Six quantum particles joined as a network of 6 bonds: bounds from springs

Six distinguishable particles of mass 1 move in the two-dimensional continuum at zero total momentum. They are bonded along 15, 16, 23, 25, 35, 45, and H = Σpᵢ²/2mᵢ + Σ_bonds v(r), with ħ = 1. Bound the ground-state energy E for v = −1/r and v = r.

Bounds are rounded outwards (lower ones down, upper ones up), and the constants in their formulas in the safe direction. Percentages come from the printed numbers.

If the kinetic energy is at least Σap², with each p conjugate to its bond, then E is at least the sum of the lowest levels e(a) of ap² + v. The naive split divides each particle's 1/2m equally among its bonds. Any springs kr²/2 on the bonds give a split that wastes nothing: if their ground state has ⟨r²⟩ = D on a bond, then a = kD²/2 and p = Σₗ⟨rₗ·r⟩pₗ/⟨r²⟩ (optimized Hall–Post). In the tables D, a and e are rounded down in turn, and sums count each bond of a row. For k = 1 the normal modes' z = ω² solve (z − 1)(z − 3)(z³ − 8z² + 16z − 6) = 0, and are 0.486, 1, 2.43, 3, 5.09, so Σω = ΣD ≈ 7.24.
bonds | naive a | D | a
15 | 1/4 + 1/8 = 3/8 | 1.236407 | 0.764351
16 | 1/4 + 1/2 = 3/4 | 1.354562 | 0.917419
23 | 1/4 + 1/4 = 1/2 | 1.154700 | 0.666666
25, 35 | 1/4 + 1/8 = 3/8 | 1.095181 | 0.599710
45 | 1/2 + 1/8 = 5/8 | 1.306506 | 0.853478

For v = −1/r, scaling gives e(a) = −1/a. The best springs obey k ∝ 1/D^(3/2), solved by iteration (0.06 s) and rounded.
bond | naive e | e at k = 1 | tuned k | D | a | e
15 | −2.6667 | −1.3083 | 0.57 | 1.6360 | 0.7628 | −1.3110
16 | −1.3334 | −1.0901 | 0.35 | 2.2569 | 0.8913 | −1.1220
23 | −2.0000 | −1.5001 | 0.92 | 1.1867 | 0.6477 | −1.5440
25 (×2) | −2.6667 | −1.6675 | 1 | 1.1223 | 0.6297 | −1.5881
45 | −1.6000 | −1.1717 | 0.46 | 1.8864 | 0.8184 | −1.2219
Summing over bonds gives E ≥ −12.9335 (naive), −8.4052 (k = 1) and −8.3751 (tuned k). Parabolas α + 0.499 kr²/2 that touch v lie above it, so envelope theory gives Σα + Σω ≤ −6.2800 + 5.9268 × √0.499, and E ≤ −2.0933. A Gaussian with variances sD has ⟨H⟩ ≤ 1.4817/s − 6.2431/√s, so E ≤ −6.5762 at s = 0.225. Write it as exp(−ρ²/4s). Any function of this hyperradius ρ sees at most −0.59268∇² − 18.217/ρ in 10 dimensions, the operator that reproduces those terms, so E ≤ −6.9127. A sum of 50 Gaussians reaches −7.8475 (12 s).
Thus −8.3751 ≤ E ≤ −7.8475. Relative to the best upper bound, the three splits fall short by 65%, 7.1% and 6.7%, and the envelope misses by 73%. Tuning the springs closes 5% of the gap left at k = 1.

For v = r, scaling gives e(a) ≥ 1.73721 a^(1/3). The best springs obey k ∝ 1/√D, solved by iteration (0.05 s) and rounded.
bond | naive e | e at k = 1 | tuned k | D | a | e
15 | 1.2527 | 1.588363 | 0.93 | 1.282543 | 0.764886 | 1.588734
16 | 1.5783 | 1.688009 | 0.87 | 1.449635 | 0.914127 | 1.685988
23 | 1.3788 | 1.517592 | 0.97 | 1.166423 | 0.659863 | 1.512412
25 (×2) | 1.2527 | 1.464983 | 1 | 1.101070 | 0.606177 | 1.470230
45 | 1.4852 | 1.647845 | 0.89 | 1.380536 | 0.848116 | 1.644387
Summing over bonds gives E ≥ 8.2004 (naive), 9.371775 (k = 1) and 9.371981 (tuned k). Parabolas α + 0.939 kr²/2 that touch v lie above it, so envelope theory gives Σα + Σω ≤ 3.3969 + 7.0162 × √0.939, and E ≤ 10.1958. A Gaussian with variances sD has ⟨H⟩ ≤ 1.7541/s + 8.3849 √s, so E ≤ 9.4071 at s = 0.559. Functions of its hyperradius see at most −0.70164∇² + 2.7186 ρ in 10 dimensions, so E ≤ 9.3971. A sum of 50 Gaussians reaches 9.3798 (2.8 s).
Thus 9.371981 ≤ E ≤ 9.3798. Relative to the best upper bound, the three splits fall short by 13%, 0.086% and 0.083%, and the envelope misses by 8.7%. Tuning the springs closes 3% of the gap left at k = 1.